Weighted clusters for the spin-3/2 Heisenberg model on the breathing pyrochlore lattice, J = (1, 0.5)

Spins 3/2 sit on the infinite breathing pyrochlore lattice. Its 3D cell has four sites (A1 to A4), and A2(0,0,1) is A2 shifted by (0,0,1) cells. Each cell's twelve bonds form two symmetry classes:
class 1, J₁ = 1: A1–A2, A1–A3, A1–A4, A2–A3, A2–A4, A3–A4 (making tetrahedra)
class 2, J₂ = 0.5: A1–A2(0,0,1), A1–A3(0,−1,0), A1–A4(−1,0,0), A2–A3(0,−1,−1), A2–A4(−1,0,−1), A3–A4(−1,1,0) (making tetrahedra)
H = Σ J Sᵢ·Sⱼ counts each bond once, with ħ = 1. Bound the ground-state energy per site, e.

Bounds are rounded outwards (lower ones down, upper ones up), and a tiny safety margin can shift even round values. Gaps and percentages come from the printed numbers.

Let c₁, c₂ be the means of ⟨S·S⟩ over each class. Then e = 1.5 c₁ + 0.75 c₂. Adding angular momenta shows 6c₂ ≥ −15/2 on a tetrahedron (A1, A2(0,0,1), A3(0,−1,0), A4(−1,0,0)) and 6c₁ ≥ −15/2 on a tetrahedron (A1, A2, A3, A4). Multiplying by 0.125 and 0.25 and summing gives e ≥ −2.8125.

Any state bounds e from above. These repeat a unit along the given cell vectors, perhaps with commuting or disjoint gates on top, so that interval arithmetic can evaluate them on the infinite lattice.
optimized unit | repeated by | e ≤
four unentangled spins | (1,0,0) (0,1,0) (0,0,1) | −1.6875 + 10⁻⁶
four spins with 12 commuting gates exp(−iθSᶻSᶻ), one a bond, in local axes | (1,0,0) (0,1,0) (0,0,1) | −2.1017
one 8-site cluster | (1,0,0) (1,−1,1) (0,1,1) | −2.1314
two 8-site clusters joined by eight 2-site gates | (1,0,2) (1,0,0) (1,−2,0) | −2.1965

For Anderson's cluster bound, spread one cell's total couplings, 6 for c₁ and 3 for c₂, over the matching terms in a cluster, to make an operator W. Averaged over its symmetry copies, ⟨W⟩ = 4e in the ground state, so e ≥ λ/4 for its lowest eigenvalue λ. The weights can be tuned, and other terms added with weights that cancel over equivalent places, since neither changes that average. These are five of 22 clusters tried with tuned weights, each the best trade-off of bound and simplicity in its size range, except IV, picked as a weaker contrast:
I, a class-1 triangle with one of its ten neighbours: A1, A2, A4, A3(0,−1,−1)
II, a class-1 triangle with two of its ten neighbours: A1, A2, A4, A1(0,0,−1), A4(−1,0,−1)
III, A1 with five of its six neighbours: A1, A2, A3, A4, A3(0,−1,0), A4(−1,0,0)
IV, a hexagon: A1, A2, A3(0,−1,−1), A1(0,−1,−1), A2(0,−1,0), A3(0,−1,0)
V, A1 with its six neighbours and one further site: A1, A2, A3, A4, A2(0,0,1), A3(0,−1,0), A4(−1,0,0), A1(0,0,−1)

The table has certified lower bounds on e, with the number of free weights in brackets. The gap is from a row's best bound to the best trial state's energy, relative to that energy's magnitude, 2.1965.
cluster | sites | bonds by class | equal weights | tuned weights | added pair terms | added four-site terms | gap | seconds
I | 4 | 3+1 | −4.8098 | −4.6171 (1) | −4.5725 (2) | none free | 108% | 0.1
II | 5 | 3+3 | −3.7752 | −3.5668 (2) | −3.5250 (4) | none free | 60% | 0.1
III | 6 | 6+3 | −2.9376 | −2.8192 (4) | −2.7988 (10) | −2.7988 (16) | 27% | 0.5
IV | 6 | 3+3 | −6.6808 | none free | none free | none free | 204% | <0.1
V | 8 | 6+7 | −2.7336 | −2.4855 (7) | −2.4855 (24) | not run | 13% | 59
On V, tuned weights close 46% of the gap from −2.7336 and added pair terms none. The 5 sites of II beat the 6 of IV by 3.1558.

Number the sites of V from 1 to 8. Each row's terms share its weight evenly.
for | terms | equal weight | mean in a ground state of that W | tuned weight
c₁ | 1–2 | 1 | −3.078 | 1.22
c₁ | 1–3, 1–4 | 2 | 0.000 | 2.44
c₁ | 2–3, 2–4 | 2 | 0.000 | 1.56
c₁ | 3–4 | 1 | −3.750 | 0.78
c₂ | 1–5 | 3/7 | −0.578 | 0.65
c₂ | 1–6, 1–7 | 6/7 | −1.169 | 1.3
c₂ | 2–8 | 3/7 | −2.916 | 0
c₂ | 5–6, 5–7 | 6/7 | −1.503 | 0.7
c₂ | 6–7 | 3/7 | −0.744 | 0.35
Equal weights let c₁ be −3.750 on 3–4 but 0.000 on the equivalent 2–3. Tuning gives these two terms the weights 0.78 and 0.78, and both means become −1.149 in a mixture of the tuned W's lowest states. For total Sᶻ = 2, 3, 4, 5, 6, W's lowest levels are −9.9441, −9.9441, −9.9441, −9.9407, −9.6242, and no other sector goes below the least of them. With these rounded weights, interval Cholesky factorization proves W ≥ −9.9441, so e ≥ −2.4861. The table's −2.4855 comes from a separate certificate, with the weights tuned to seven decimals.

The best lower bound is the table's entry for V with tuned weights, whose certificate isn't printed. So −2.4855 ≤ e ≤ −2.1965, which is 0.5090 to 0.7980 below the unentangled state's −1.6875.
uncertified mean | optimum of cluster V | best trial state | difference × coefficient in e
c₁ | −1.1496 | −1.0859 | 0.0956
c₂ | −1.0147 | −0.7570 | 0.1933
The last column adds up to 0.2889, which differs from cluster V's gap of 0.2890 owing to rounding.

Retuning cluster III, without added terms, at other values of J₂ gives these bounds, beside its uncertified means:
J₂ | e ≥ | c₁ | c₂
−0.1 | −2.0430 | −1.18 | 1.81
0.1 | −1.9796 | −1.21 | −1.09
0.3 | −2.3719 | −1.15 | −1.43
0.7 | −3.2883 | −1.08 | −1.59
0.9 | −3.7700 | −1.05 | −1.62
1.3 | −4.7555 | −1.01 | −1.66
Used as a trial state at another J₂, the original ground state has energy e + (1.5 c₂)(J₂ − 0.5), which can't be below that row's bound. Since e ≤ −2.1965, J₂ = 1.3 gives c₂ ≥ (−4.7555 + 2.1965)/1.2 ≥ −2.133 and J₂ = 0.1 gives c₂ ≤ (−1.9796 + 2.1965)/(−0.6) ≤ −0.361.